Replacing the long-range repulsion in an 11-dot piece of the triangular lattice by a short-range lower bound

The dots, with one orbital each, lie on a triangular grid:

               1
 2   3   4   5
   6       7   8
         9  10  11

The 16 nearest-neighbour bonds are 2–3–4–5, 7–8, 9–10–11, 1–5, 2–6, 3–6, 4–7, 5–7, 5–8, 7–9, 7–10, 8–10 and 8–11. The Hamiltonian is H = −t Σ hᵢⱼ + U Σ nᵢ↑nᵢ↓ + Σ Vᵢⱼnᵢnⱼ, where hᵢⱼ = Σσ (c†ᵢσ cⱼσ + h.c.) hops along a bond. Here t = 1 and U = 8, so energies are in units of t. The last sum has each pair of dots once. At r spacings apart, Vᵢⱼ is 3/r rounded to 0.01.

E₀ is the lowest energy of this finite extended Hubbard model with four electrons. How much of the repulsion can a short-range model keep, while staying below it as an operator?

Bounds are rounded outwards (lower ones down, upper ones up), and the uniform repulsion W is rounded down. Errors come from the printed numbers.

Up to one-body terms the repulsion is ½Σᵢⱼ Vᵢⱼnᵢnⱼ, with Vᵢᵢ = U. Some of its rows are:
dot 1: 8.00, 0.83, 1.13, 1.73, 3.00, 0.87, 1.50, 1.73, 1.00, 1.13, 1.13
dot 2: 0.83, 8.00, 3.00, 1.50, 1.00, 3.00, 1.13, 0.83, 1.13, 0.87, 0.69
dot 3: 1.13, 3.00, 8.00, 3.00, 1.50, 3.00, 1.73, 1.13, 1.50, 1.13, 0.87
dot 4: 1.73, 1.50, 3.00, 8.00, 3.00, 1.73, 3.00, 1.73, 1.73, 1.50, 1.13
dot 5: 3.00, 1.00, 1.50, 3.00, 8.00, 1.13, 3.00, 3.00, 1.50, 1.73, 1.50
dot 6: 0.87, 3.00, 3.00, 1.73, 1.13, 8.00, 1.50, 1.00, 1.73, 1.13, 0.83

Put xᵢ = nᵢ − ρᵢ, with ρ = (0.67, 0.47, 0.26, 0.16, 0.3, 0.3, 0.36, 0.34, 0.27, 0.44, 0.43) rounded from the density of H's numerical ground state, so that Σxᵢ = 0; all eigenvalues below are on such neutral vectors. If V − W is positive semidefinite on them, dropping ½x·(V − W)x can only lower the energy. This is Onsager's argument, and it leaves the repulsion W and a one-body potential. The simpler model's ground state, tried in the full H, also gives an upper bound. A uniform on-site W can be as large as V's least eigenvalue, 3.878, whose charge pattern is (0.11, 0.11, −0.37, 0.53, −0.43, 0.06, −0.34, 0.45, 0.11, −0.002, −0.21). With W = 3.87, the dropped term's mean in H's numerical ground state is spread over V's eigenvectors as follows.

eigenvalue v | ⟨x²⟩ along it | ½(v − 3.87)⟨x²⟩
3.878 | 0.2753 | 0.001
4.123 | 0.3489 | 0.044
4.361 | 0.3232 | 0.079
4.517 | 0.3363 | 0.109
4.969 | 0.3589 | 0.197
5.482 | 0.2632 | 0.212
6.359 | 0.2374 | 0.295
7.487 | 0.2007 | 0.363
9.015 | 0.1191 | 0.306
11.829 | 0.0360 | 0.143

A small semidefinite program then chooses, for each of three ranges, a W that is positive semidefinite on neutral vectors and makes that mean nearly least, and V − W ⪰ 0 is checked exactly after rounding. The longest-ranged W is not shown. The table has each entry where some W isn't 0.

dot or pair | V | W on-site | W up to one bond
1 | 8.00 | 5.73 | 6.33
2 | 8.00 | 4.90 | 6.75
3 | 8.00 | 4.27 | 5.97
4 | 8.00 | 2.95 | 5.51
5 | 8.00 | 3.46 | 5.74
6 | 8.00 | 4.73 | 6.28
7 | 8.00 | 3.94 | 5.56
8 | 8.00 | 4.05 | 5.56
9 | 8.00 | 4.25 | 5.57
10 | 8.00 | 4.30 | 5.95
11 | 8.00 | 4.37 | 6.32
1–5 | 3.00 | 0 | 1.22
2–3 | 3.00 | 0 | 1.58
2–6 | 3.00 | 0 | 1.68
3–4 | 3.00 | 0 | 1.06
3–6 | 3.00 | 0 | 1.32
4–5 | 3.00 | 0 | 0.94
4–7 | 3.00 | 0 | 1.03
5–7 | 3.00 | 0 | 0.87
5–8 | 3.00 | 0 | 0.85
7–8 | 3.00 | 0 | 0.84
7–9 | 3.00 | 0 | 0.91
7–10 | 3.00 | 0 | 0.94
8–10 | 3.00 | 0 | 0.98
8–11 | 3.00 | 0 | 1.11
9–10 | 3.00 | 0 | 1.08
10–11 | 3.00 | 0 | 1.29

Each interacting model's energy is certified by Cholesky factorization in every spin sector, in about 1.2 s. The best determinant found, with Sᶻ = 1, gives 0.393, which is 0.449 above the last row's upper bound. Errors are measured from that bound, as shares of this correlation energy.

W | largest eigenvalue of V − W | dropped term's mean in H's state | Σ⟨nᵢ↑nᵢ↓⟩ in the simpler model | E₀ ≥ | E₀ ≤ | lower bound's error
none (Hartree) | 11.83 | 6.586 | 0.47 | −9.858 | 2.211 | 2183%
uniform on-site | 7.96 | 1.749 | 0.20 | −3.044 | 0.664 | 665%
on-site | 7.40 | 1.197 | 0.17 | −2.173 | 0.646 | 471%
up to one bond | 2.74 | 0.357 | 0.11 | −0.472 | 0.074 | 93%
up to two bonds | 1.72 | 0.136 | 0.09 | −0.220 | 0.003 | 37%
all of V | 0.00 | 0.000 | 0.07 | −0.057 | −0.056 | –

A lower bound loses the dropped mean plus whatever the simpler model gains by relaxing: in the row “on-site”, 1.197 + 0.920 = 2.117. Cutting V off in the fluctuations x, while keeping the one-body potential, isn't safe. Taking U alone or U and the bonds' Vᵢⱼ as W leaves least eigenvalues of −4.12 and −4.29 in V − W, and gives energies of about 3.049 and 0.120, both above E₀.